A sum of squares for five Pauli strings on three qubits

Each site has a spin ½ with Pauli matrices X, Y, Z, and a string is a product of these. Enclose the lowest eigenvalue E₀ of
  (a) H = −X₁X₂ + Z₁X₂ − Y₁Z₂ − Z₂Y₃ + Z₁X₂Z₃
  (b) H = −4X₁X₂ + 2Z₁X₂ − 3Y₁Z₂ + Z₂Y₃ + Z₁X₂Z₃
  (c) H = −X₁X₂ + 2Z₁X₂ + Y₁Z₂ − 2Z₂Y₃ − Z₁X₂Z₃

Bounds are rounded outwards (lower ones down, upper ones up). Unless stated otherwise, percentages come from the rounded numbers as printed.

(a) Giving each term its own lowest eigenvalue, E₀ ≥ −5. The aim is to write the energy as a constant plus squares A†A, whose means cannot be negative. In A†A, two strings with real coefficients leave a cross term only if they commute, and a relative factor i reverses that. Take
  A₁ = 2Z₁ − iY₁X₂ + 2X₂Z₃
    A₁†A₁ = 9 − 4X₁X₂ + 8Z₁X₂Z₃
  A₂ = X₁ − 3X₂ − 2Z₁ − 2iY₂Y₃
    A₂†A₂ = 18 − 6X₁X₂ + 12Z₁X₂ − 12Z₂Y₃
Let W = 3A₁†A₁ + 2A₂†A₂, and compare it with the energy term by term:
operator | coefficient in W | in 24H
X₁X₂ | 3·(−4) + 2·(−6) = −24 | −24
Z₁X₂ | 2·12 = 24 | 24
Y₁Z₂ | 0 | −24
Z₂Y₃ | 2·(−12) = −24 | −24
Z₁X₂Z₃ | 3·8 = 24 | 24
1 | 3·9 + 2·18 = 63 | 0
So 24H = W − 63 − 24Y₁Z₂. As ⟨W⟩ ≥ 0 and no string's mean exceeds 1 in size, E₀ ≥ (−63 − 24)/24 = −29/8 = −3.625.

For an upper bound, start from the state with Y₁Z₂ = Z₂Y₃ = 1, Z₁X₂Z₃ = −1. With c = cos θ and s = sin θ, U = exp(iθG/2) has U†PU = cP + i·sPG if P anticommutes with G. Apply U in turn for
  G = Z₁Y₂Y₃, c₁ = 21/29, s₁ = 20/29
  G = Y₁Z₃, c₂ = 12/13, s₂ = 5/13
Only products of the fixed strings have nonzero means in the starting state, so ⟨X₁X₂⟩ = s₂ = 5/13, ⟨Z₁X₂⟩ = −s₁c₂ = −240/377, ⟨Y₁Z₂⟩ = 1, ⟨Z₂Y₃⟩ = c₁c₂ = 252/377, ⟨Z₁X₂Z₃⟩ = −c₂ = −12/13. This gives ⟨H⟩ = −5/13 − 240/377 − 1 − 252/377 − 12/13 = −1362/377 ≤ −3.6127.

Hence −3.625 ≤ E₀ ≤ −3.6127, a gap of 0.34% of the trial energy's depth below the spectrum's mean (at 0). Numerically (uncertified) E₀ ≈ −3.6131, so the lower bound has 97% of the slack. Of the unrounded lower bound's slack in the ground state, in shares rounded to add up, the squares in turn hold 82%, 18%, and the leftover terms 0%.

(b) Term by term, E₀ ≥ −11. Take
  A₁ = 2Z₂Y₃ − Z₁X₂Z₃ − 2iZ₂X₃
    A₁†A₁ = 9 + 4Z₁Y₂X₃ − 8Z₃
  A₂ = 4X₁ − 5X₂ − 2Z₁ + iY₂Y₃ − Z₁Z₃
    A₂†A₂ = 47 − 40X₁X₂ + 20Z₁X₂ + 10Z₂Y₃ + 10Z₁X₂Z₃ + 4Z₃ − 2Z₁Y₂X₃
Let W = A₁†A₁ + 2A₂†A₂:
operator | in W | in 20H
X₁X₂ | 2·(−40) = −80 | −80
Z₁X₂ | 2·20 = 40 | 40
Y₁Z₂ | 0 | −60
Z₂Y₃ | 2·10 = 20 | 20
Z₁X₂Z₃ | 2·10 = 20 | 20
Z₁Y₂X₃ | 4 + 2·(−2) = 0 | 0
Z₃ | −8 + 2·4 = 0 | 0
1 | 9 + 2·47 = 103 | 0
So 20H = W − 103 − 60Y₁Z₂. Thus E₀ ≥ (−103 − 60)/20 = −8.15.

For an upper bound, take the state (unnormalized, with Z = 1 on ↑):
  5|↑↑↑⟩ + (−1 − i)|↑↑↓⟩ + (−3 + 4i)|↑↓↑⟩ − i|↑↓↓⟩ + 5i|↓↑↑⟩ + (1 − i)|↓↑↓⟩ + (4 + 3i)|↓↓↑⟩ − |↓↓↓⟩ on sites 1, 2 and 3, with ⟨X₁X₂⟩ = 42/53, ⟨Y₁Z₂⟩ = 1, ⟨Z₁X₂⟩ = −28/53, ⟨Z₂Y₃⟩ = −16/53, ⟨Z₁X₂Z₃⟩ = −32/53
This gives ⟨H⟩ = −4·(42/53) + 2·(−28/53) − 3 − 16/53 − 32/53 = −431/53 ≤ −8.1320.

Hence −8.15 ≤ E₀ ≤ −8.1320, a gap of 0.22% of the trial energy's depth below the spectrum's mean (at 0). Numerically E₀ ≈ −8.1451, so the upper bound has 73% of the slack. The squares hold 57%, 43%, and the leftover terms 0%.

(c) Term by term, E₀ ≥ −7. Take
  A₁ = 3Y₁Z₂ − Z₁Y₂ + 3X₁Y₂Z₃
    A₁² = 19 − 6X₁X₂ − 18Z₁X₂Z₃
  A₂ = X₁ − 4X₂ − 3Z₁ − 3iY₂Y₃
    A₂†A₂ = 35 − 8X₁X₂ + 24Z₁X₂ − 24Z₂Y₃
Let W = 2A₁² + 3A₂†A₂:
operator | in W | in 36H
X₁X₂ | 2·(−6) + 3·(−8) = −36 | −36
Z₁X₂ | 3·24 = 72 | 72
Y₁Z₂ | 0 | 36
Z₂Y₃ | 3·(−24) = −72 | −72
Z₁X₂Z₃ | 2·(−18) = −36 | −36
1 | 2·19 + 3·35 = 143 | 0
So 36H = W − 143 + 36Y₁Z₂. Thus E₀ ≥ (−143 − 36)/36 = −179/36 ≥ −4.9723.

For an upper bound, take the state:
  (1 − 3i)|↑↑↑⟩ + 7|↑↑↓⟩ − 3i|↑↓↑⟩ + (−7 − 2i)|↑↓↓⟩ + (−3 − i)|↓↑↑⟩ − 7i|↓↑↓⟩ + 3|↓↓↑⟩ + (2 − 7i)|↓↓↓⟩ on sites 1, 2 and 3, with ⟨X₁X₂⟩ = 34/121, ⟨Y₁Z₂⟩ = −1, ⟨Z₁X₂⟩ = −80/121, ⟨Z₂Y₃⟩ = 84/121, ⟨Z₁X₂Z₃⟩ = 116/121
This gives ⟨H⟩ = −34/121 + 2·(−80/121) − 1 − 2·(84/121) − 116/121 = −599/121 ≤ −4.9504.

Hence −4.9723 ≤ E₀ ≤ −4.9504, a gap of 0.44% of the trial energy's depth below the spectrum's mean (at 0). Numerically E₀ ≈ −4.9569, so the lower bound has 70% of the slack. The squares hold 25%, 75%, and the leftover terms 0%.